The electron repulsion of p-xylylene from energy bounds alone

p-Xylylene, C₈H₈, is the planar ring C(CH₂)–CH–CH–C(CH₂)–CH–CH, numbered 1 to 6 in that order, with C7 on C1 and C8 on C4. The ring atoms lie on a circle in the yz plane, with z pointing from its centre to C1 and numbers increasing from +z towards +y, and outside bonds are radial (120° angles within substituents). Its bonds, and their symmetric copies, are C1–C2 = 1.46, C2–C3 = 1.36, C1–C7 = 1.36 and C–H = 1.09 Å. Ĥ is the Coulomb Hamiltonian of 8 π electrons (48 more are frozen) in 8 orbitals: π₁² π₂² π₃² π₄² of Hartree–Fock (RHF) in cc-pVDZ, and the 4 virtual π combinations closest to the STO-3G space. Its rounded integrals define a finite-basis problem, not the continuum one. Energies are in mEh, with totals counted from E(RHF) = −307.572 Eh. The Fock levels are π₁ −508 (17% each on C1 and C4), π₂ −406 (25% each on C1 and C4), π₃ −363, π₄ −267 (27% each on C7 and C8), π₅ 145 (25% each on C7 and C8), π₆ 267, π₇ 329 (27% each on C1 and C4) and π₈ 476 (18% each on C1 and C4). Percentages are uncertified weights of orbitals on atoms and, below, of vectors in excitations i → a of the RHF determinant (only the largest are listed).

ψ is the lowest of 480 ¹Ag states (in D₂h), and A is the electron repulsion, Σ1/r_ij over pairs of the 8 active electrons (in Eh). Operators are projected on these states. Enclose ⟨A⟩ in ψ from the concavity of the lowest energy of Ĥ + λA, using a sharp floor under the second level and these trial states, found anew at each λ in fixed orbitals: configuration interaction with at most a given number of unpaired electrons, the seniority. Bounds are rounded outwards. Widths are taken from the printed bounds; other table entries, intermediate steps and diagnostics use unrounded values.

As exceptions, the worked example's bounds on ⟨A⟩, its δ, each λ* and ratios quoted in the text come from the printed numbers. The Ritz bound U is rounded up, and Temple's L down.

The RHF value is 6.39. A's spectrum lies between A₋ = 5.74 and A₊ = 8.79. With ψ as a trial state, the lowest ¹Ag level of Ĥ + λ(A − 6.39) obeys E₀(λ) ≤ E₀(0) + λ(⟨A⟩ − 6.39). So ⟨A⟩ is enclosed by a Ritz bound U ≥ E₀(0) and Temple's L = E − σ²/(β − E) ≤ E₀(±λ), where E and σ are a trial state's mean energy and spread. β is the second level (at λ = 0, 30% π₄² → π₅²) rounded down, and is proved by an untimed Cholesky factorization after lifting the lowest state. λ is in mEh per Eh.

Seniority 4 (406 functions) has U = −99.9. At λ = 200, L = −142.22 − 89.934²/(120 + 142.22) ≈ −173.1, so ⟨A⟩ ≥ 6.39 + (−173.1 + 99.9)/200 ≈ 6.02. At λ = −200, L = −77.32 − 45.396²/(174 + 77.32) ≈ −85.6, so ⟨A⟩ ≤ 6.39 + (−99.9 + 85.6)/200 ≈ 6.32.
λ | E | σ | β | L | ⟨A⟩
−1000 | −426.1 | 2.49×10⁻¹³ | −203 | −426.1 | ≤ 6.72
−500 | −106.7 | 41.3 | 162 | −113.1 | ≤ 6.42
−200 | −77.3 | 45.4 | 174 | −85.6 | ≤ 6.32
−100 | −85.6 | 52.0 | 165 | −96.4 | ≤ 6.36
0 | −99.9 | 62.1 | 153 | −115.2 | –
100 | −119.1 | 75.0 | 138 | −141.1 | ≥ 5.97
200 | −142.2 | 89.9 | 120 | −173.1 | ≥ 6.02
500 | −228.7 | 142 | 55 | −299.5 | ≥ 5.99
1000 | −409.2 | 239 | −100 | −594.4 | ≥ 5.89

Summed over excited states, the uncertified curvature −E₀″(0) is χ = 2×0.242²/436 (45% π₂ → π₅) + 2×0.0724²/448 (12% π₃ π₄ → π₅ π₆) + 2×0.123²/619 (29% π₁ → π₇) + 2×0.115²/642 (28% π₂ → π₈) + … ≈ 0.000512. If the uncertainty δ = U − L(0) = 15.3 and χ stayed constant, ±λ would give a width of 2δ/λ + χλ, which is least, 0.25, at λ* = √(30.6/0.000512) ≈ 240. Of the actual 0.30, rounding aside, about 58% comes from the errors of L, 36% from curvature and the rest from the error of U.

For each trial space, trying round λ in a range set by λ*, the excitation gap and A's spread, and with the width in units of 0.175, the distance from RHF's 6.389 to the uncertified true 6.214:
trial | dimension | ms each | δ | λ* | best λ tried | lower | upper | width
RHF | 1 | <0.1 | 480 | 1400 | 200, −500 | A₋ | 7.1 | 7.8
seniority 0 | 70 | 0.3 | 350 | 1200 | 200, −500 | A₋ | 7.0 | 7.2
seniority 2 | 190 | 0.9 | 340 | 1200 | 1000, −500 | A₋ | 6.6 | 4.9
seniority 4 | 406 | 5 | 15 | 240 | ±200 | 6.02 | 6.32 | 1.7
seniority 6 | 466 | 6 | 7.7 | 170 | ±200 | 6.10 | 6.30 | 1.1

From seniority 4 to seniority 6, δ shrinks 1.9-fold and the width 1.5-fold. The RHF value, 6.389, is first excluded by seniority 4, and seniority 6 proves that correlation in this space lowers ⟨A⟩ by 0.08 to 0.29 Eh.